Moment hierarchy for the spin-1/2 Heisenberg model on the ruby lattice, J = (1, 0.5)

Spins 1/2 sit on the infinite ruby lattice (3.4.6.4). Its 2D cell has six sites (A1 to A6), and A4(0,1) is A4 shifted by (0,1) cells. Each cell's twelve bonds form two symmetry classes:
class 1, J₁ = 1: A1–A3, A1–A6, A2–A4, A2–A5, A3–A6, A4–A5 (making triangles)
class 2, J₂ = 0.5: A1–A2, A1–A4(0,1), A2–A3(−1,0), A3–A5(0,1), A4–A6(−1,0), A5–A6 (making hexagons)
H = Σ J Sᵢ·Sⱼ counts each bond once, with ħ = 1. Bound the ground-state energy per site, e.

Bounds and proved ranges are rounded outwards (lower ends down, upper ends up), and a tiny safety margin can shift even round values. Gaps and percentages come from the printed numbers.

Let c₁, c₂ be the means of ⟨S·S⟩ over each class. Then e = c₁ + 0.5 c₂. Adding angular momenta shows 2c₂ ≥ −1 on a two-arm star (A1, A2, A4(0,1)) and 3c₁ ≥ −3/4 on a triangle (A1, A3, A6). Multiplying by 0.25 and 1/3 and summing gives e ≥ −0.5000.

Any state bounds e from above. These repeat a unit along the given cell vectors, perhaps with commuting or disjoint gates on top, so that interval arithmetic can evaluate them on the infinite lattice.
optimized unit | repeated by | e ≤
18 unentangled spins | (1,1) (1,−2) | −0.25 + 10⁻⁶
18 spins with 36 commuting gates exp(−iθSᶻSᶻ), one a bond, in local axes | (1,1) (1,−2) | −0.3495
one 12-site and one 6-site cluster | (1,1) (1,−2) | −0.3501
one 12-site and one 6-site cluster joined by four 4-site and one 2-site gate | (1,1) (1,−2) | −0.3654

The matrix ⟨P†Q⟩ over any list of operators is positive semidefinite in every state. A ground state averaged over symmetries keeps its energy, so entries can be equated under translations and 12 point operations, and many vanish or coincide by spin symmetries and time reversal. Optimizing over the remaining entries, or moments, is a semidefinite program, whose dual certificate is verified in interval arithmetic. The list is centred on A1, with 1 included, and reach is the sum of an operator's sites' distances from the centre, in bonds. For example, with A1, A3, A2 as sites 0 to 2, the matrix's real part, summed over components, includes
P \ Q | S₀ | S₁ | S₂ | iS₀×S₁ | iS₀×S₂
S₀ | 3/4 | c₁ | c₂ | −c₁ | −c₂
S₁ | c₁ | 3/4 | ⟨S₁·S₂⟩ | c₁ | 0
S₂ | c₂ | ⟨S₁·S₂⟩ | 3/4 | 0 | c₂
iS₀×S₁ | −c₁ | c₁ | 0 | 3/8 − (1/2)c₁ | (1/2)⟨S₁·S₂⟩
iS₀×S₂ | −c₂ | 0 | c₂ | (1/2)⟨S₁·S₂⟩ | 3/8 − (1/2)c₂

rung | operators added (how many) | moments | e ≥ | relative gap to −0.3654 | uncertified c₁, c₂ | seconds
1 | Sᵢ to reach 1 (5) | 5 | −0.7501 | 105% | −0.38, −0.75 | <0.1
2 | Sᵢ to reach 5 (61) | 73 | −0.7501 | 105% | −0.38, −0.75 | <0.1
3 | Sᵢ·Sⱼ on bonds to reach 6 (38) | 147 | −0.5253 | 44% | −0.25, −0.55 | 0.1
4 | Sᵢ×Sⱼ on bonds to reach 8 (67) | 418 | −0.4318 | 18% | −0.25, −0.36 | 0.5
5 | rank-2 SᵢSⱼ on bonds to reach 6 (38) | 418 | −0.4318 | 18% | −0.25, −0.36 | 0.5
6 | products of spins two steps apart to reach 3 (57) | 936 | −0.4181 | 14% | −0.23, −0.37 | 2
7 | three-spin products to reach 3 (64) | 1394 | −0.4015 | 9.9% | −0.23, −0.35 | 3
8 | Sᵢ·Sⱼ on bonds to reach 10 (104); Sᵢ×Sⱼ on bonds to reach 12 (148); rank-2 SᵢSⱼ on bonds to reach 10 (104); products of spins two steps apart to reach 7 (306); three-spin products to reach 6 (208) | 6998 | −0.3981 | 8.9% | −0.23, −0.35 | 140
Rank 2 is the symmetric traceless part of the tensor product, and pairs two steps apart get all three products. Three-spin products live on connected triples, as Sᵢ(Sⱼ·Sₖ) and Sᵢ·(Sⱼ×Sₖ). The levels of a two-arm star require 2c₂ ≥ −1, but rungs 1, 2 and 3 have −1.50, −1.50 and −1.10. Rung 4 has −0.72.

Starting from rung 7's −0.4015, each group of operators is either dropped or extended by one shell, and the extensions' gains were used to choose rung 8:
operators | e ≥ if dropped | next reach (how many) | moments | e ≥ if extended
Sᵢ | −0.4049 | 6 (85) | 1643 | −0.4015
Sᵢ·Sⱼ on bonds | −0.4021 | 7 (62) | 1499 | −0.4012
Sᵢ×Sⱼ on bonds | −0.4058 | 9 (97) | 1668 | −0.4012
rank-2 SᵢSⱼ on bonds | −0.4015 | 7 (62) | 1499 | −0.4015
products of spins two steps apart | −0.4028 | 4 (126) | 1893 | −0.4008
three-spin products | −0.4181 | 4 (88) | 1635 | −0.4010
Dropping three-spin products costs most, 0.0166 or 46% of that rung's gap. Of the extensions that were run, that of products of spins two steps apart gains most, 0.0007 or 1.9% of that rung's gap. Adding Sᵢ·Sⱼ on bonds gained 0.2248 at first, but only 0.0006 of that is lost by dropping them now.

Rung 8 raises the −0.5000 worked out above to −0.3981, with a separate certificate that isn't printed. So −0.3981 ≤ e ≤ −0.3654, which is 0.1154 to 0.1481 below the unentangled state's −0.25. Diagonalizing 18 sites with periods (1,1) (1,−2) gives an uncertified −0.3928. Minimizing and maximizing a mean under rung 7 and e ≤ −0.3654 bounds it too.
symmetry-averaged mean | rung 8, uncertified | best trial state | proved range
c₁ | −0.225 | −0.216 | −0.251 to −0.148
c₂ | −0.346 | −0.299 | −0.435 to −0.230
S·S on A1–A5 (2 steps) | 0.109 | not run | −0.032 to 0.203
S·S on A1–A4 (2 steps) | 0.084 | not run | −0.075 to 0.139
S·S on A1–A5(1,0) (3 steps) | −0.155 | not run | ≥ −0.403
S·S on A1–A5(−1,1) (3 steps) | −0.153 | not run | −0.410 to 0.230
S·S on A1–A2(1,−1) (4 steps) | 0.069 | not run | not run

At other values of J₂, rung 7 and a state with commuting gates, its repeating unit and angles chosen afresh for each row, give these bounds, beside the rung's uncertified means:
J₂ | e ≥ | e ≤ | relative gap | c₁ | c₂ | S·S on A1–A5
−0.1 | −0.2685 | −0.2618 | 2.6% | −0.25 | 0.19 | −0.15
0.1 | −0.2762 | −0.2624 | 5.3% | −0.25 | −0.27 | 0.07
0.3 | −0.3350 | −0.2988 | 12% | −0.24 | −0.31 | 0.10
0.7 | −0.4744 | −0.4110 | 15% | −0.21 | −0.38 | 0.12
0.9 | −0.5518 | −0.4792 | 15% | −0.19 | −0.40 | 0.12
1.3 | −0.7157 | −0.6260 | 14% | −0.17 | −0.42 | 0.12